Ground-state bootstrap of coupled anharmonic modes

On the whole of ℝ², with ħ = 1, H = ½(p_x² + p_y²) + V and
  V = 0.5x² + 0.1x⁴ + 2y² + y⁴ − 0.5x + 0.25xy + 2xy².
Bound the ground energy E₀ on both sides.

Bounds, including derived ones, are rounded outwards (lower ones down, upper ones up). Widths, growth factors and percentages come from the printed numbers, and keep two significant digits.

The partial derivatives of V are
  V_x = 0.4x³ + 2y² + x + 0.25y − 0.5
  V_y = 4y³ + 4xy + 0.25x + 4y
Stationarity, ⟨[H, O]⟩ = 0, gives
  O = xp_x: ⟨p_x²⟩ = 0.4⟨x⁴⟩ + 2⟨xy²⟩ + ⟨x²⟩ + 0.25⟨xy⟩ − 0.5⟨x⟩
  O = yp_y: ⟨p_y²⟩ = 4⟨y⁴⟩ + 4⟨xy²⟩ + 0.25⟨xy⟩ + 4⟨y²⟩
  O = p_x: 0.4⟨x³⟩ + 2⟨y²⟩ + ⟨x⟩ + 0.25⟨y⟩ − 0.5 = 0
  O = p_y: 4⟨y³⟩ + 4⟨xy⟩ + 0.25⟨x⟩ + 4⟨y⟩ = 0
So E₀ = ⟨ε⟩, with ε = 0.3x⁴ + 3y⁴ + 5xy² + x² + 0.5xy + 4y² − 0.75x.

Every state has ⟨O†O⟩ ≥ 0, and the ground state also has ⟨O†[H, O]⟩ ≥ 0, as O cannot lower its energy. For O = ∂_x + W, with a polynomial W, these are ⟨P⟩ ≥ 0 and ⟨N⟩ ≥ 0, where
  P = xV_x + W² − W_x, N = ½V_xx − 2WV_x + 0.5|∇W|², and likewise in the other variables.

From below:
  O = ∂_x − 0.35 + 1.1x + 0.06y + 0.01x² + 0.01xy + 1.4y²: P₁ = 0.4001x⁴ + 0.0002x³y + 0.0281x²y² + 0.028xy³ + 1.96y⁴ + 0.022x³ + 0.0232x²y + 5.0812xy² + 0.168y³ + 2.203x² + 0.375xy − 0.9764y² − 1.29x − 0.052y − 0.9775
  O = ∂_y − 0.01 + 0.09x + 2.2y − 0.01x² + 0.22xy − 0.04y²: P₂ = 0.0001x⁴ − 0.0044x³y + 0.0492x²y² − 0.0176xy³ + 4.0016y⁴ − 0.0018x³ − 0.0044x²y + 4.9608xy² − 0.176y³ + 0.0083x² + 0.6416xy + 8.8408y² − 0.2218x + 0.036y − 2.1999
  ε − 0.5P₁ − 0.5P₂ = 0.0999x⁴ + 0.0021x³y − 0.03865x²y² − 0.0052xy³ + 0.0192y⁴ − 0.0101x³ − 0.0094x²y − 0.021xy² + 0.004y³ − 0.10565x² − 0.0083xy + 0.0678y² + 0.0059x + 0.008y + 1.5887
This equals 1.556 + vᵀGv, where the positive pivots of G's Gaussian elimination show that it is a sum of squares:
  v = (y², xy, x², y, x, 1), G = [0.0192, −0.0026, −0.031, 0.002, 0.0013, 0.016; −0.0026, 0.02335, 0.00105, −0.0118, 0.001, −0.0017; −0.031, 0.00105, 0.0999, −0.0057, −0.00505, −0.054; 0.002, −0.0118, −0.0057, 0.0358, −0.00245, 0.004; 0.0013, 0.001, −0.00505, −0.00245, 0.00235, 0.00295; 0.016, −0.0017, −0.054, 0.004, 0.00295, 0.0327], pivots ≈ 0.019, 0.023, 0.049, 0.029, 0.0019, 0.0033
Hence E₀ ≥ 1.556.

From above:
  O = ∂_x + 1.6x − 0.1y: N₃ = −1.28x⁴ + 0.08x³y − 6.4xy² + 0.4y³ − 2.6x² − 0.6xy + 0.05y² + 1.6x − 0.1y + 1.785
  O = ∂_y − 0.1x + 3y: N₄ = 0.8xy³ − 24y⁴ + 0.8x²y − 24xy² + 0.05x² − 0.7xy − 18y² + 2x + 6.505
  −ε − 0.4N₃ − 0.22N₄ − 0.24V_x + 0.01V_y = 0.212x⁴ − 0.032x³y − 0.176xy³ + 2.28y⁴ − 0.096x³ − 0.176x²y + 2.84xy² − 0.12y³ + 0.029x² − 0.066xy − 0.54y² − 0.5675x + 0.02y − 2.0251
This equals −2.48 + vᵀGv:
  v = (y², xy, x², y, x, 1), G = [2.28, −0.088, −0.239, −0.06, 0.858, −0.616; −0.088, 0.478, −0.016, 0.562, −0.065, 0.024; −0.239, −0.016, 0.212, −0.023, −0.048, −0.156; −0.06, 0.562, −0.023, 0.692, −0.057, 0.01; 0.858, −0.065, −0.048, −0.057, 0.341, −0.28375; −0.616, 0.024, −0.156, 0.01, −0.28375, 0.4549], pivots ≈ 2.3, 0.47, 0.19, 0.030, 0.0069, 0.023
Hence E₀ ≤ 2.48.

Give weight 1 to x and y and weight 2 to each momentum. Both conditions, for all O up to a total weight, and stationarity, for products of two such O, form a semidefinite program in the moments. Its least and greatest ⟨H⟩ bound E₀, and its duals are checked exactly. The width between the bounds is relative to the zero-point energy, E₀ − min V ≈ 1.80.

constraints | free moments | lower | upper | width | seconds
⟨V⟩ with position moments only | 14 | −0.1209 | none | — | 0.01
weight 2, without ⟨O†[H, O]⟩ ≥ 0 | 11 | 1.57 | none | — | 0.03
weight 2 (8 operators) | 17 | 1.57 | 2.17 | 0.33 | 0.04
weight 3 (16 operators) | 35 | 1.6754 | 1.6829 | 0.0042 | 0.1
weight 4 (30 operators) | 52 | 1.6764312 | 1.676490 | 3.3×10⁻⁵ | 0.5
weight 5 (50 operators) | 85 | 1.67643674 | 1.67643679 | 2.8×10⁻⁸ | 3

Trial states give E₀ ≤ 1.698 (Hartree product) and E₀ ≤ 1.67643675 (44 oscillator states a variable). The bootstrap's upper bound passes the first at weight 3.

With constraints left out at weight 3, each bound's distance from the opposite end of the best interval, [1.67643674, 1.67643675], grows by the factor in brackets:

restriction | lower | upper
no O above weight 2 mixes variables | 1.6746 (×1.8) | 1.724 (×7.4)
⟨O†O⟩ only without momenta | 1.00 (×650) | 1.775 (×15)
⟨O†O⟩ only to weight 2 | 1.57 (×100) | 2.06 (×59)
no O of weight 3 acts on x | 1.635 (×40) | 1.84 (×25)
no O of weight 3 acts on y | 1.610 (×64) | 1.93 (×39)

The same constraints bound other means. The further columns are uncertified.

mean of | certified at weight 3 | a loose optimum at weight 2, without ⟨O†[H, O]⟩ ≥ 0 | Hartree product state
x | [0.0580, 0.0644] | 0.030 | 0.074
y | [0.0039, 0.0062] | 0.0095 | −0.0028
x² | [0.428, 0.440] | 0.48 | 0.42
y² | [0.2035, 0.2066] | 0.23 | 0.20
xy | [−0.0158, −0.0121] | −0.018 | −0.00021
x⁴ | [0.530, 0.559] | 0.23 | 0.50
p_x² | [0.5925, 0.5992] | 0.54 | 0.61

The variance of y is at least 0.203, so the dipole sum rule makes its polarizability at least 4 × 0.203² ≥ 0.164. A Gaussian with variances 0.41 and 0.19, centred at (0.08, 0), gives E₀ ≤ 1.7017, above the best upper bound by 1.4% of the zero-point energy. The harmonic approximation min V + ½Σω, with min V ≈ −0.1209 and ω ≈ 1.119, 2.422, gives 1.6496, which is provably too low.